An off-centre donor in a parabolic well and a perpendicular magnetic field

The confinement has ω_z = 0.1, and B = 3 lies along z. In effective atomic units and without spin, H = ½(p + A)² + 0.005(z − 2)² − 1/r, with A = (−1.5y, 1.5x, 0). Enclose E, the lowest level with L_z = m = −3, in the 3D continuum.

Bounds, including intermediate ones, are rounded outwards (lower ones down, upper ones up). Gaps and percentages come from the printed numbers.

In this sector H = H₀ − 1/r with H₀ = ½p² + 1.125ρ² + 0.005z² − 0.02z − 4.48, where ρ² = x² + y². Its transverse frequency is 1.5. Its spectrum in the sector starts at E₀ = 4·1.5 + 0.5·0.1 − 4.5 = 1.55.

Dropping the harmonic terms leaves the Coulomb level n = 4, so E ≥ −1/32 − 4.5. By the diamagnetic inequality, 0.285(p + A)² − 1/r ≥ −0.5/0.57. The rest of H is at least 0.6777, so E ≥ −0.1995. The tangent 1.125ρ² ≥ 4.4237 − 4.34875/ρ² turns |m| = 3 into 0.55 and n into 1.55, so dropping the well in z, E ≥ −0.2845. Giving 0.049p² to the attraction puts its level n = 4 at −0.03125/0.098. Then H₀ − 0.049p² starts at 6.05·√0.902 − 4.5 ≥ 1.2459. Together, E ≥ 0.9270. From above, the trial function r³ e^(−λr) with nℓ = 4f has ⟨H⟩ = 0.5λ² − 0.25λ − 4.48 + 22.5125/λ², and λ = 2.7 gives E ≤ 1.5782.

To prove E ≥ ε, show that H − ε has no negative eigenvalue. For a share t of the kinetic energy, write H − ε = [t(p² + λ²)/2 − 1/r] + W. The bracket is diagonal in the Sturmians, which are Coulomb functions with the common exponent λ and ⟨1/r⟩ = 1. Its entries are tλn − 1, with n = radial nodes + ℓ + 1, so only the first few are negative. If W ≥ 0, then W ≥ WP(PWP)⁻¹PW for any projector P (Aronszajn), and with P on a few Sturmians that leaves a finite matrix. For one function φ, with w = ⟨s, Wφ⟩ on each Sturmian s, the determinant changes sign, so that one negative eigenvalue is lifted, if ⟨φ, Wφ⟩ + Σw²/(tλn − 1) < 0. Sturmians left out of a table have w = 0.

Take t = 0.078, λ = 3 and ε = 0.958. Then H₀ − 0.039p² starts at 6.05·√0.922 − 4.5 ≥ 1.3092. That is at least ε + tλ²/2 = 1.309, so W ≥ 0. For the single Sturmian φ with nℓ = 4f,
  Wφ = [11.064/r − 9.938 + 1.125ρ² + 0.005z² − 0.02z]φ.
The table has each operator's element between s and φ at λ = 1. By scaling, w is their sum with the weights −9.938/3 ≈ −3.3127, 1.125/3³ ≈ 0.041667, 0.005/3³ ≈ 1.8519e-4 and −0.02/3² ≈ −0.0022222, plus 11.064 for s = φ.
s (nℓ) | overlap | ρ² | z² | z | w | tλn − 1 | w²/(tλn − 1)
4f | 4 | 80 | 10 | 0 | 1.148 | −0.064 | −20.59
5f | −√2 | −60√2 | −15√2/2 | 0 | 1.147 | 0.17 | 7.739
5g | 0 | 0 | 0 | 5√2 | −0.01571 | 0.17 | 0.0015
6f | 0 | 40 | 5 | 0 | 1.668 | 0.404 | 6.887
6g | 0 | 0 | 0 | −√5 | 0.004969 | 0.404 | 6.1e-5
6h | 0 | −8√5 | 8√5 | 0 | −0.7420 | 0.404 | 1.363
7f | 0 | −4√30/3 | −√30/6 | 0 | −0.3045 | 0.638 | 0.1453
7h | 0 | 4√15/3 | −4√15/3 | 0 | 0.2142 | 0.638 | 0.07191
The last column and ⟨φ, Wφ⟩ = 1.148 add up to −3.2 < 0. That lifts the bracket's only negative entry, so E ≥ 0.958.

Now P takes all Sturmians with n ≤ N. The upper bound is Rayleigh–Ritz's in the same shells, with its own λ, and both are checked in interval arithmetic.
N | functions | λ | t | lower | upper | gap/binding | seconds, given λ
4 | 1 | 2.9 | 0.08 | 0.960 | 1.58 | 1.2 | 0.01
5 | 3 | 3.5 | 0.063 | 0.970 | 1.35 | 0.76 | 0.01
6 | 6 | 3 | 0.073 | 0.994 | 1.17 | 0.35 | 0.01
8 | 15 | 4 | 0.0483 | 1.013 | 1.087 | 0.15 | 0.03
10 | 28 | 4 | 0.0467 | 1.032 | 1.065 | 0.066 | 0.02
13 | 55 | 4 | 0.0457 | 1.0441 | 1.0526 | 0.017 | 0.04
17 | 105 | 4 | 0.0454 | 1.04710 | 1.04869 | 0.0032 | 0.09
23 | 210 | 4 | 0.0454 | 1.047839 | 1.047944 | 2.1e-4 | 0.2
31 | 406 | 4 | 0.04539 | 1.0478895 | 1.0478929 | 6.8e-6 | 1
39 | 666 | 5 | 0.03229 | 1.047891611 | 1.047891693 | 1.6e-7 | 4
The binding energy obeys 0.502108307 ≤ E₀ − E ≤ 0.502108389, and relative gaps use its lower end. The earlier lower bounds fall short of the best upper one by 1110% (free atom), 248% (diamagnetic inequality), 265% (tangent), 24% (shared kinetic energy) and 18% (one-function projection).

Keeping only the lowest angular momenta, at N = 23 and the same λ, with t searched afresh:
max ℓ | its weight in ψ at N = 39 (uncertified) | lower | upper
3 | 0.7680 | 0.985 | 1.27
4 | 0.0032 | 0.985 | 1.27
5 | 0.1596 | 1.021 | 1.117
6 | 0.0023 | 1.021 | 1.117
7 | 0.0451 | 1.035 | 1.075

The best Ritz function's moments (uncertified), with the first trial's in brackets, are ⟨1/r⟩ ≈ 0.558 (0.675), ⟨ρ²⟩ ≈ 2.58 (2.74), ⟨z²⟩ ≈ 1.75 (0.343) and ⟨z⟩ ≈ 0.227 (0).

Varying B:
B | E₀ | binding at least | at most
1.05 | 0.575 | 0.32715 | 0.32718
2.1 | 1.1 | 0.43430 | 0.43431
3 | 1.55 | 0.50210 | 0.50211
4.2 | 2.15 | 0.57533 | 0.57536

The sector's lowest level of H + gz is concave in g, and its slope is the mean ⟨z⟩. So the chords between lower bounds at ±g and E ≤ 1.047891693 enclose that mean.
g | lower at g | lower at −g | mean ≥ | ≤
0.006 | 1.049043189 | 1.046317767 | 0.191 | 0.263
0.0006 | 1.048025503 | 1.047753213 | 0.2230 | 0.2308
0.00006 | 1.047905153 | 1.047877738 | 0.2243 | 0.2326